Is there a gap in a qubit chain with the moves 001 ↔ 010 and 011 ↔ 101?

Each site of an infinite chain has the states |0⟩, |1⟩, and H = Σhᵢ, where hᵢ acts on 3 consecutive sites as 2P₁ + P₂ + P₃, with orthogonal projectors on
P₁: |001⟩ + 2|010⟩
P₂: 3|011⟩ − 2|101⟩
P₃: |110⟩
Bound Δ, the infimum of the positive spectrum over all finite defects and domain walls between zero-energy states.

All bounds are rounded outwards (lower ones down, upper ones up). The percentage width comes from the printed bounds, as does the percentage after “at least”, which is rounded down.

The moves conserve the count N(1). Up to period 3, the repeating patterns on which no term acts are 0 and 1.

Upper bounds. H maps a finite defect in such patterns only to other shapes and positions of it, and any positive level among these is at least Δ (z is the Bloch phase per step, tried at ±1). A search of hundreds of defects for low levels gave these examples:
- …111 0 111… only hops, in steps of 1. On it 13H = 26 − 6z − 6z⁻¹. At z = 1 this is 14/13.
- …111 000… cannot move. On it H = 1.
- …000 1 000… only hops, in steps of 1. On it 5H = 10 + 4z + 4z⁻¹. At z = −1 this is 2/5.

On 4 sites, h₁+h₂ splits the strings on which it acts into connected classes:
0001 0010 0100: [[2,4,0], [4,10,4], [0,4,8]]/5, eigenvalues 0, 6/5, 14/5
0011 0101: [[71,22], [22,124]]/65, characteristic polynomial 65x² − 195x + 128, eigenvalues 0.970, 2.03
0110 1001 1010: [[110,0,−30], [0,26,52], [−30,52,124]]/65, characteristic polynomial 65x³ − 260x² + 248x − 8, eigenvalues 0.0334, 1.48, 2.48
0111 1011 1101: [[9,−6,0], [−6,13,−6], [0,−6,17]]/13, characteristic polynomial (x − 1)(169x² − 338x + 81), eigenvalues (13 − 2√22)/13, 1, (13 + 2√22)/13
1100 (and 1 more with this spectrum): 1

On 5 sites, h₁+h₂+h₃ has these classes:
00001 00010 00100 01000: [[2,4,0,0], [4,10,4,0], [0,4,10,4], [0,0,4,8]]/5, characteristic polynomial x(x − 2)(25x² − 100x + 68), eigenvalues 0, (10 − 4√2)/5, 2, (10 + 4√2)/5
00011 00101 00110 01001 01010: [[71,22,0,0,0], [22,150,0,52,0], [0,0,136,0,22], [0,52,0,130,52], [0,0,22,52,228]]/65, eigenvalues 0.910, 1.29, 2.03, 2.79, …
00111 01011 01101 10011 10101: [[71,22,0,0,0], [22,169,−30,0,0], [0,−30,130,0,−30], [0,0,0,71,22], [0,0,−30,22,144]]/65, eigenvalues 0.971, 1.01, 1.58, 2.45, …
01100 10001 10010 10100: [[110,0,0,−30], [0,26,52,0], [0,52,130,52], [−30,0,52,124]]/65, characteristic polynomial 325x⁴ − 1950x³ + 3632x² − 2104x + 16, eigenvalues 0.00771, 1.15, 1.88, 2.97
01110 10110 11001 11010: [[110,−30,0,0], [−30,130,0,−30], [0,0,91,52], [0,−30,52,189]]/65, characteristic polynomial (x − 1)(845x³ − 5915x² + 12924x − 8768), eigenvalues 1, 1.36, 2.24, 3.40
01111 10111 11011 11101: [[9,−6,0,0], [−6,13,−6,0], [0,−6,26,−6], [0,0,−6,17]]/13, characteristic polynomial (x − 1)(169x³ − 676x² + 721x − 162), eigenvalues 0.306, 1, 1.32, 2.37
11000 (and 2 more with this spectrum): 1

A short certificate, checked exactly, is M = 0.15{h₁,h₂} + 0.85{h₂,h₃} + {h₁,h₃} + ΣᵢΣ_P aᵢ(P) g(P) Pᵢ ≥ 0, where h = Σg(P) P:
projector | g | a₁, a₂, a₃ | g − Σa
P₁ | 2 | 0.27, 0.8, 0.64 | 0.29
P₂ | 1 | 0.18, 0.13, 0.4 | 0.29
P₃ | 1 | 0.15, 0.55, 0.01 | 0.29
The anticommutators have total weight 1 at each distance up to 2, as in H², and farther terms commute and have products ≥ 0. So the translates of M add up to at most H² − 0.29H, and Δ ≥ 0.29.

Lower bounds. Let εₘ be the least nonzero level of m consecutive terms with open ends. Terms more than 2 apart commute, so their products are ≥ 0, and ‖h‖ ≤ 2. Squaring the block and adding its translates, as Knabe did, then gives Δ ≥ (mεₘ − 2² × 2)/(m − 2), which no length below makes positive. More flexibly, a semidefinite program makes Σᵢⱼhᵢhⱼ/(m − |i − j|) − γΣhᵢ/m + Y⊗1 − 1⊗Y ≥ 0 on the block, where Y acts on the excited states of m − 1 terms, within each class of strings that they connect. Over all translates Y cancels and only distant products are missing, so H² ≥ γH and Δ ≥ γ.
m | largest matrix | εₘ ≥ | in the class of | unknowns in Y | γ | seconds
3 | 5 | 0.00770 | 01100 | 20 | 0.399999 | 0.06
4 | 9 | 0.00187 | 011000 | – | not run | 0.01
5 | 14 | 0.000464 | 0110000 | – | not run | 0.02
6 | 28 | 0.000115 | 01100000 | – | not run | 0.03
7 | 48 | 0.00002 | 011000000 | – | not run | 0.06
8 | 90 | 0.000007 | 0110000000 | – | not run | 0.1
9 | 165 | 0.000001 | 01100000000 | – | not run | 0.3

What mattered at m = 3. Each version of that inequality is limited by a worst block state (uncertified), whose products at distance 0, 1, … add up to about the best γ, in units of its energy. With Y = 0 it has 50, 47, 3% of its energy on successive terms, whereas Y forces equal shares.
version | % of its energy in the leading parts of h | products by distance | γ
Y = 0 | P₂: 51, P₃: 32, P₁: 17 | 1.172, −1.728, ≈0 | none
full | P₁: 100 | 2.000, −1.600, ≈0 | 0.399999

So 0.399999 ≤ Δ ≤ 2/5, a width of under 0.001% of the upper bound. The level ε₉ ≤ 0.000002, with 51, 45, 3, 1, <1, ≈0, ≈0, ≈0, ≈0% of its energy on successive terms, lies at least 99% below Δ: the ends put it inside the bulk gap.